Five neutrons in the 0g9/2 shell with a Gaussian force: bounds on the lowest I = 13/2 level

Five neutrons occupy one j = 9/2 orbit, a finite basis of 10 states, as in the simplest model of ⁷³Ni on a ⁶⁸Ni core. In MeV,
H = −2 n₀ − 1.36 n₂ − 0.5 n₄ + 0.24 n₆ + 1.17 n₈,
where n_J counts the pairs of angular momentum J = 0, 2, …, 8. The pair energies come, scaled and rounded, from an attraction ∝ exp(−r²/μ²) in even partial waves, and a repulsion half as strong in odd ones, with μ = 2 in units of the oscillator length. Bound E, the lowest of the two levels with total spin I = 13/2.

Bounds are rounded outwards (lower ones down, upper ones up), and the certificate's collected terms down. Gaps and percentages come from the printed numbers.

⟨H⟩ depends only on the mean n_J ≥ 0, so minimizing it under any conditions that every state obeys bounds E from below. There are 5·4/2 = 10 pairs, so E ≥ 10·(−2) = −20. Written as a sum over pairs, I² fixes X = 6 n₂ + 20 n₄ + 42 n₆ + 72 n₈ at I(I + 1) + 5·3·j(j + 1) = 195/4 + 1485/4 = 420. These sum rules give −1.51, at n₀ = 25/6 and n₈ = 35/6.

The square of the rank-k multipole operator (k = 2, …, 9) can't be negative. Recoupled into pairs, it is G_k = 5 + 2 Σ R_k(J) n_J ≥ 0, with R_k(J) = −10{9/2 9/2 J; 9/2 9/2 k} (a 6j symbol). With v particles unpaired (the seniority), the quasi-spin Casimir gives n₀ = (5 − v)(7 − v)/20. The levels divide into 1 with v = 3 and 1 with v = 5, so n₀ ≤ 2/5.

Of these 9 inequalities the minimum violates five. Each step imposes the violated one that raises the bound most. Only the closest runners-up are named, and bounds come from the unrounded minima.
1. G₃ = 5 − (858 n₀ + 299 n₂ − 347 n₄ − 160 n₆ + 420 n₈)/429 is −9.04 there. Imposing G₃ ≥ 0 gives E ≥ 0.48, at n₀ ≈ 2.046, n₆ ≈ 5.089 and n₈ ≈ 2.865. In its place, G₉ (which was −3.3) would give 0.09, n₀ ≤ 2/5 would give 0.03 and G₅ (which was −6.1) would give −0.58.
2. Imposing n₀ ≤ 2/5 gives E ≥ 0.76, at n₀ = 2/5, n₂ ≈ 2.61, n₆ ≈ 3.30 and n₈ ≈ 3.69. In its place, G₅ (which was −1.7) would give 0.57 and G₇ (which was −2.1) would give 0.56.
3. G₆ = 5 + (858 n₀ − 416 n₂ + 328 n₄ − 365 n₆ − 75 n₈)/429 is −0.18 there. Imposing G₆ ≥ 0 gives E ≥ 0.76, at n₀ = 2/5, n₂ ≈ 2.59, n₄ ≈ 0.0931, n₆ = 35/11 and n₈ ≈ 3.74.
Now all 9 hold. For a certificate, subtract the conditions with rounded multipliers, collect terms, and give all 10 pairs the lowest coefficient:
H ≥ H − 0.1852 G₃ − 0.2286 (2/5 − n₀) − 0.02127 G₆ − 0.03887 (X − 420)
≥ 15.2016 − 1.4436 n₀ − 1.4436 n₂ − 1.4435 n₄ − 1.4436 n₆ − 1.4437 n₈
≥ 15.2016 − 10·1.4437 ≥ 0.76.
Leaving out one group at a time, the linear program falls to 0.03 without the odd-rank G_k, to 0.57 without seniority and by just 0.004 (before rounding) without the even-rank G_k.

Trial states in this sector bound E from above. The best I = 13/2 vector in 9 determinants (7 ms), with n_J ≈ 0.40, 1.52, 2.24, 1.83, 4.02, gives E ≤ 1.17. (The state of seniority 3 does as well, to two decimals.) (A state of greatest G₂ does as well, to two decimals.) The best vector's excess of 0.41 MeV over 0.76 comes from the certificate's terms (multiplier times value in the unrounded state), led by 0.1852·1.70 for G₃ (77%) and 0.02127·3.78 for G₆ (20%). The other 3% is rounding and smaller terms.

For O of the form a†a†a† (T1) or a†a†a (T2), the three-body terms of O†O + OO† ≥ 0 cancel, which leaves 22 matrix conditions on the n_J, of size ≤ 5. Step 3 violates ten, above all T2 at rank 3/2. That one implies −19 n₀ − 73 n₂ + 262 n₄ + 37 n₆ − 70 n₈ ≥ 0, where step 3 has −316, and this cut alone gives 0.83. With all 22, a minimum (uncertified) has n_J ≈ 0.40, 1.96, 1.51, 2.11, 4.02.
conditions | E ≥ | gap | time
sum rules | −1.51 | 85% | <1 ms
linear program | 0.76 | 13% | <1 ms
+ T1 | 0.94 | 7.3% | 20 ms
+ T2 | 0.99 | 5.7% | 40 ms
Gaps to the upper bound are shares of the 3.17 MeV spread of the pair energies. So 0.99 ≤ E ≤ 1.17 MeV, with the lower bound from the T2 row, whose own certificate isn't printed.

Adding ⟨H⟩ ≤ 1.17 and extremizing each n_J encloses its mean in the true lowest state.
J | linear program | + T1, T2
0 | 0.00 to 0.40 | 0.00 to 0.40
2 | 1.40 to 3.11 | 1.48 to 2.44
4 | 0.09 to 3.05 | 1.17 to 2.35
6 | 0.30 to 4.60 | 1.71 to 3.44
8 | 2.90 to 4.83 | 3.36 to 4.11
An average state has n₂ = 10/9, so the lowest one has at least 1.3 times as many J = 2 pairs.